The scattering length of the finite-range potential (1 − r⁴)² in the s wave, bounded by its Born series

In the continuum in three dimensions, H = −∇² + g v(r) (ħ = 1, mass ½), with v(r) = (1 − r⁴)² for r < 1 and v = 0 beyond. At zero energy and ℓ = 0 the radial function R approaches 1 − a/r. How tightly do N Born terms confine a at g = 8 and g = −2.8, and what changes with ℓ = 1?

Bounds are rounded outwards (lower ones down, upper ones up), as is the limit on the eigenvalues x, but coefficients in formulas go to the nearest. Percentages, except shares of μ, come from the printed numbers.

Expand R = Σ(−g)ⁿfₙ from the free solution f₀ = 1. Later orders are bounded and solve −fₙ₊₁″ − 2fₙ₊₁′/r = v fₙ with fₙ₊₁′(1) = −fₙ₊₁(1). Then a = m₀g − m₁g² + m₂g³ − …, with mₙ = fₙ₊₁(1).

v f₀ = 1 − 2r⁴ + r⁸
f₁ = 4/15 − r²/6 + r⁶/21 − r¹⁰/110
m₀ = 32/231 ≈ 0.1385281
v f₁ = 4/15 − r²/6 − 8r⁴/15 + 8r⁶/21 + 4r⁸/15 − 313r¹⁰/1155 + 76r¹⁴/1155 − r¹⁸/110
f₂ = 1343/23100 − 2r²/45 + r⁴/120 + 4r⁶/315 − r⁸/189 − 2r¹⁰/825 + 313r¹²/180180 − 19r¹⁶/78540 + r²⁰/46200
m₁ = 65536/2297295 ≈ 0.02852746
m₂ ≈ 0.005994989, m₃ ≈ 0.001262431, m₄ ≈ 0.0002659069

These are moments of a positive measure μ on the eigenvalues x of the Birman–Schwinger kernel K = √v (−∇²)⁻¹ √v, and a = ∫ g dμ/(1 + gx). Here Tr K = 4/15 ≈ 0.26667, which exceeds each x, so 0 < x < 1/3.7. For g > −3.7, Jensen's inequality for dμ shows that (32g/231)/(1 + 2048g/9945) is below a for repulsion and above it for attraction. For x dμ it gives a ≤ 32g/231 − (65536g²/2297295)/(1 + 0.210148g). For (1 − 3.7x)dμ, whose mean is (m₁ − 3.7m₂)/(m₀ − 3.7m₁) ≈ 0.192440, it gives a ≥ 0.114513g/(1 + 0.192440g) + 0.0240151g/(1 + 10g/37). With m₀m₂ − m₁² ≈ 0.000016659, m₀m₃ − m₁m₂ ≈ 3.8603×10⁻⁶ and m₁m₃ − m₂² ≈ 7.4046×10⁻⁸, the two-point Gauss rule sharpens the first formula to (32g/231 + 0.00357398g²)/(1 + 0.231732g + 0.00444491g²). Decimals are shown rounded, while these formulas, the Born sums and the bounds use unrounded ones. The tables use such rules for N moments, fixing nodes at the ends of the range as needed (Radau, Lobatto), and gaps are relative to a as found by direct integration.

At g = 8 the series diverges, its radius being below m₀/m₁ ≈ 4.856:
N | Born sum | lower | upper | gap
1 | 1.108 | 0.350 | 1.109 | 178%
2 | −0.7175 | 0.4185 | 0.531 | 26%
3 | 2.352 | 0.4214 | 0.4273 | 1.4%
4 | −2.819 | 0.426009 | 0.42681 | 0.19%
5 | 5.894 | 0.426018 | 0.4260363 | 0.0043%
Direct integration (uncertified) gives 0.4260348, so the upper bound has 97% of the slack at N = 4. The hard sphere's a ≤ 1 beats the upper bound up to N = 1.

At g = −2.8 the sector has no bound state, since 2.8 < 3.7:
N | Born sum | lower | upper | gap
1 | −0.3879 | −1.595 | −0.387 | 130%
2 | −0.6115 | −1.308 | −0.916 | 42%
3 | −0.7431 | −0.972 | −0.9312 | 4.4%
4 | −0.8207 | −0.9352 | −0.9322822 | 0.31%
5 | −0.8665 | −0.932322 | −0.93229178 | 0.0032%
Direct integration (uncertified) gives −0.93229199, so the four-term sum misses by 12% and the Gauss rule by 0.0011%.

With ℓ = 1, R approaches r − a/r², R/r = Σ(−g)ⁿfₙ, f₀ = 1 and −fₙ₊₁″ − 4fₙ₊₁′/r = v fₙ with fₙ₊₁′(1) = −3fₙ₊₁(1):
v f₀ = 1 − 2r⁴ + r⁸
f₁ = 4/45 − r²/10 + r⁶/27 − r¹⁰/130
m₀ = 32/1755 ≈ 0.01823362
v f₁ = 4/45 − r²/10 − 8r⁴/45 + 32r⁶/135 + 4r⁸/45 − 319r¹⁰/1755 + 92r¹⁴/1755 − r¹⁸/130
f₂ = 1693/315900 − 2r²/225 + r⁴/280 + 4r⁶/1215 − 4r⁸/1485 − 2r¹⁰/2925 + 319r¹²/315900 − 23r¹⁶/133380 + r²⁰/59800
m₁ ≈ 0.0008107443
m₂ ≈ 0.00003977295, m₃ ≈ 1.992448×10⁻⁶
Now Tr K = 4/45 ≈ 0.088889 and Tr K² = 89/31590 ≈ 0.0028173, so 0 < x < 1/18.8. For g > −18.8, 0.00495291g/(1 + 0.0210631g) + 0.0132807g/(1 + 5g/94) ≤ a ≤ 32g/1755 − 0.000810744g²/(1 + 0.0490573g). At g = 8 that is 0.108439 ≤ a ≤ 0.108606, around the integrated 0.1085268, a gap of 0.15% instead of 1.4%. The Gauss rule (32g/1755 + 0.000285939g²)/(1 + 0.0601462g + 0.000493061g²) gives a ≥ 0.1085253. Numerically, the largest x is 1/19.82 instead of 1/4.747, and its share of μ 85% instead of 98%.